A ±J spin glass on the square lattice, repeating every 36 sites

The infinite square lattice consists of the integer points (x, y), with metric R² = x² + y². Spins σ = ±1 have H = −Σ J σσ′, with bonds on the pairs at R² = 1. The couplings have periods (6,0) and (0,6). Counting x from 0 along each row, the rows y = 0 to 5 of a cell are abcdef, ghijkl, mnopqr, stuvwx, yzABCD, FGKLMN. Two letters name a bond, which may cross into the next cell. Unless listed, J = 1.

Sample 1: J = −1 on ab, bc, bG, ci, ef, io, kq, nt, op, pq, pv, qw, st, sy, vB, yD, yF, zA, CD, DN, KL, LM.
Sample 2: J = −1 on af, cd, dL, ek, eM, gm, hi, ij, jp, kq, no, nt, pq, qr, rx, xD, yF, zA, CD, CM, GK.
Sample 3: J = −1 on bG, dj, ef, hi, kl, lr, mr, no, ou, wx, AB.
Sample 4: J = −1 on af, eM, fl, hn, io, jp, kq, mr, ms, no, nt, pv, qw, sx, sy, tu, vw, vB, yz, yF, zA, AB, AK, FN, GK, KL, MN.

Bound each sample's ground-state energy per cell, E₀, over all configurations of the infinite lattice.

Per cell, E = −S + 2W, where S is the sum of the strengths |J|, and W is that sum over the broken (positive) terms. A loop with a negative product of J is frustrated: it must break a bond. If such loops are weighted so that those through each term add to at most its strength, their total weight is at most W. Those tried here repeat no letter, and loops must close in the infinite lattice.

Sample 1 has S = 72. Its shortest candidates have 4 terms (ABLK, BCML, abhg, cdLK, cdji, deML, efNM, eflk, hion, klrq, nout, pqwv, qrxw, tuAz, uvBA, vwCB, wxDC, yDNF, yzGF, zAKG), and the best weights give W ≥ 11. Breaking ab, cd, ef, no, pq, qr, wC, yF, zA, AB, LM in every cell would pay for these, but gives aghbGF no break. Allowing up to 6, 8 terms (54, 184 candidates) gives 34/3, 12.
The certificate puts weight 1 on cdLK, efNM, klrq, nout, pqwv, uvBA, wxDC, yDNF, zAKG, BCML, aghicbGF, abhnmglf. So E₀ ≥ −72 + 2·12 = −48.
Setting σ = −1 only on a, c, f, o, q, t, u, v, y, z, A, F, G, K, N breaks ag, cd, fl, no, qr, vw, yF, zA, AB, CD, LM, MN, so W = 12 and E₀ = −48. The shortest loops proved 92% of W. A ground state can break terms with spare strength only at zero density, and here these are de, dj, ek, ij, io, jk, jp, mr, ms, op, rx, st, sx, sy, tz, yz.

Sample 2 has S = 72. Its shortest candidates have 4 terms (BCML, afNF, aflg, bcKG, bcih, dekj, efNM, eflk, ghnm, glrm, jkqp, mnts, mrxs, pqwv, sxDy, tuAz, yDNF, yzGF), and the best weights give W ≥ 10. Breaking bc, ek, fN, gl, mn, pq, sx, tu, yF, BC in every cell would pay for these, but gives nouAzt no break. Allowing up to 6, 8 terms (56, 184 candidates) gives 32/3, 11.
The certificate puts weight 1 on aflg, bcih, dekj, efNM, ghnm, mrxs, pqwv, yDNF, BCML, nouAKGzt, stuvBAzy. So E₀ ≥ −72 + 2·11 = −50.
Setting σ = −1 only on c, e, f, i, o, p, q, s, t, u, v, w, x, A, B, C, K, L breaks bc, de, fl, fN, gm, ms, pq, sy, tz, yF, LM, so W = 11 and E₀ = −50. The shortest loops proved 91% of W. Strength is spare on ab, aF, bG, cd, cK, dL, ij, io, jp, kl, kq, lr, op, qr, wx, wC, xD, CD, FG, KL.

Sample 3 has S = 72. Its shortest candidates have 4 terms (ABLK, abGF, bcKG, bcih, cdji, dekj, efNM, mrxs, opvu, qrxw, uvBA, wxDC), and the best weights give W ≥ 8. Breaking ab, bc, dj, ef, mr, op, wx, AB in every cell would pay for these, but gives aghbGF no break. Allowing up to 6, 8 terms (44, 166 candidates) gives 8, 9.
The certificate puts weight 1/2 on abGF, efNM, mrxs, bcionh, dekqpj, ijpvuo, vwxDCB, wxDNMC, ABCMLK, aghicKGF, abGzyDNf, bcdekjih, cdLBAzGK, djklfeML, ghntsxrl, mrqwCDys, nopqwvut, opvBLKAu. So E₀ ≥ −72 + 2·9 = −54.
Setting σ = +1 only on i, j, k, o, p, q, r, x breaks bG, ci, ef, ek, pv, qw, sx, xD, AB, so W = 9 and E₀ = −54. The shortest loops proved 89% of W. Strength is spare on af, ag, fl, gl, gm, kl, kq, lr, mn, qr, st, sy, tu, tz, uA, yz, yF, zA, FN.

Sample 4 has S = 72. Its shortest candidates have 4 terms (ABLK, CDNM, bcKG, cdLK, deML, eflk, ghnm, glrm, hion, klrq, mrxs, nout, opvu, pqwv, qrxw, zAKG), and the best weights give W ≥ 9.
The certificate puts weight 1 on bcKG, deML, eflk, ghnm, mrxs, nout, pqwv, ABLK, CDNM. So E₀ ≥ −72 + 2·9 = −54.
Setting σ = +1 only on l, m, n, o, p, q, r, u, v, y, A, K, and reversing all spins with each step of (6,0), breaks cK, eM, gm, kl, no, pv, rx, AK, MN, so W = 9 and E₀ = −54.

All this took 0.6 s, with the cell's loops already listed.